Lower bounds from smaller clusters, for an exciton on a neutral donor with hole mass 1 and electron masses 10 and 5 in a plane

Four point charges move in a continuous plane, with H = Σ pᵢ²/2mᵢ + Σᵢ<ⱼ qᵢqⱼ/rᵢⱼ and ħ = 1. Particles 1 to 4 have charges +1, −1, −1, +1 and masses ∞, 10, 5, 1. E is the bottom of the spectrum. Labels such as 12 name groups of particles. Bound E by splitting H.

Bounds are rounded outwards (lower ones down, upper ones up). Gaps, and percentages of them, come from the printed numbers.

If H is split into pieces, E is at least the sum of their ground energies. An attraction −g/r with kinetic energy νk²/2, where the momentum k is conjugate to the separation, has the ground energy −2g²/ν. An isolated pair has ν = 1/mᵢ + 1/mⱼ:
attracting pairs | g | ν | energy alone
12 | 1 | 0.1 | −20
13 | 1 | 0.2 | −10
24 | 1 | 1.1 | −20/11
34 | 1 | 1.2 | −5/3

Drop the repulsions (14, 23) and divide each particle's kinetic energy equally among its attractions. Rounded down, the pairs get ν₁₂ = 0.05; ν₁₃ = 0.1; ν₂₄ = 0.55; ν₃₄ = 0.6, so E ≥ −2[1/0.05 + 1/0.1 + 1/0.55 + 1/0.6] ≥ −66.970. Better, particle 2 gives all to 12; 3 gives all to 13; 4 gives 0.5 to 24 and 0.5 to 34. Then ν₁₂ = 0.1; ν₁₃ = 0.2; ν₂₄ = ν₃₄ = 0.5, and E ≥ −2[1/0.1 + 1/0.2 + 2 × 1/0.5] = −38.000.

Any combination Σcₙpₙ with cⱼ − cᵢ = 1 (and c₁ = 0) is conjugate to the separation of i and j. A semidefinite program picks
k₁₂ = p₂ + 0.004p₃ + 0.131p₄, ν₁₂ = 0.0995
k₁₃ = 0.001p₂ + p₃ + 0.187p₄, ν₁₃ = 0.1945
k₂₄ = −0.028p₂ + 0.023p₃ + 0.972p₄, ν₂₄ = 0.555
k₃₄ = 0.004p₂ − 0.095p₃ + 0.905p₄, ν₃₄ = 0.569
To three decimals, Σνk² is 0.1p₂² + 0.2p₃² + 0.999p₄², and twice the kinetic energy is 0.1p₂² + 0.2p₃² + p₄². Unrounded, the latter minus the former is positive semidefinite. So E ≥ −2[1/0.0995 + 1/0.1945 + 1/0.555 + 1/0.569] ≥ −37.502.

A triple can also keep part of a repulsion. Each takes a positive part of the kinetic form, which fixes its three ν (rounded here, with their shares of the isolated values; the rest of each is spent in triples that lack that pair). Its energy is at least inf (hφ)/φ for its Hamiltonian h and any φ > 0 (Barta). Here log φ is a polynomial of 255 terms in compactified distances, and Bernstein expansions verify the infimum. With optimized shares:
123: potential −0.6/r₁₂ − 0.99/r₁₃ + 1/r₂₃, with ν₁₂ = 0.05945 (59%), ν₁₃ = 0.16986 (85%), ν₂₃ = 0.20846 (69%). Its pair 12 alone would have −12.11, and the triple is above −12.2781.
124: potential −0.4/r₁₂ − 0.99/r₂₄ + 0.98/r₁₄, with ν₁₂ = 0.04054 (41%), ν₂₄ = 0.24726 (22%), ν₁₄ = 0.14573 (15%). Its pair 24 alone would have −7.928, and the triple is above −8.0077.
134: potential −0.01/r₁₃ − 0.53/r₃₄ + 0.02/r₁₄, with ν₁₃ = 0.01257 (6.3%), ν₃₄ = 0.56338 (47%), ν₁₄ = 0.41507 (42%). Its pair 34 alone would have −0.9972, and the triple is above −1.0328.
234: potential −0.01/r₂₄ − 0.47/r₃₄, with ν₂₄ = 0.3678 (33%), ν₃₄ = 0.5074 (42%), ν₂₃ = 0.0121 (4.0%). Its pair 34 alone would have −0.8707, and the triple is above −0.9038.
So E ≥ −12.2781 − 8.0077 − 1.0328 − 0.9038 ≥ −22.223.

From above, 200 correlated Gaussians give E ≤ −21.682, in ball arithmetic. Relative to that energy:
pieces | E ≥ | gap | seconds
pairs, equal shares | −66.970 | 209% | –
pairs, tuned shares | −38.000 | 75% | –
pairs, mixed momenta | −37.502 | 73% | 0.04
triples | −22.223 | 2.5% | 100
Thus −22.223 ≤ E ≤ −21.682, from the row for triples. Triples close 97% of the gap that pairs leave.

The rest is uncertified. The triples' own trial energies add up to −21.984, so up to about 44% of their gap comes from bounding them, and the rest from the splitting. With the repulsions dropped, the best triples would give about −36.9. In the Gaussian state the repulsion is 1.32 (14) and 1.79 (23), or 20% of the pairs' gap of 15.820. Each triple's mean in that state exceeds its bound. The last column is the loss, relative to |E|, of the best splitting without that triple and its copies.
triple | mean | excess, over all copies | loss without it
123 | −12.0839 | 0.1942 | 40%
124 | −7.7658 | 0.2419 | 11%
134 | −0.9672 | 0.0656 | under 0.5%
234 | −0.8653 | 0.0385 | under 0.5%

The relaxations' optimal ⟨1/r⟩, beside the Gaussian state's:
pairs | coupling | pairs' optimum | triples' optimum | Gaussians
12 | −1 | 40.2 | 38 | 39.8
13 | −1 | 20.6 | 4.9 | 2.00
14 | +1 | dropped | 2.2 | 1.32
23 | +1 | dropped | 3.6 | 1.79
24 | −1 | 7.21 | 2.6 | 1.33
34 | −1 | 7.03 | 3.7 | 3.33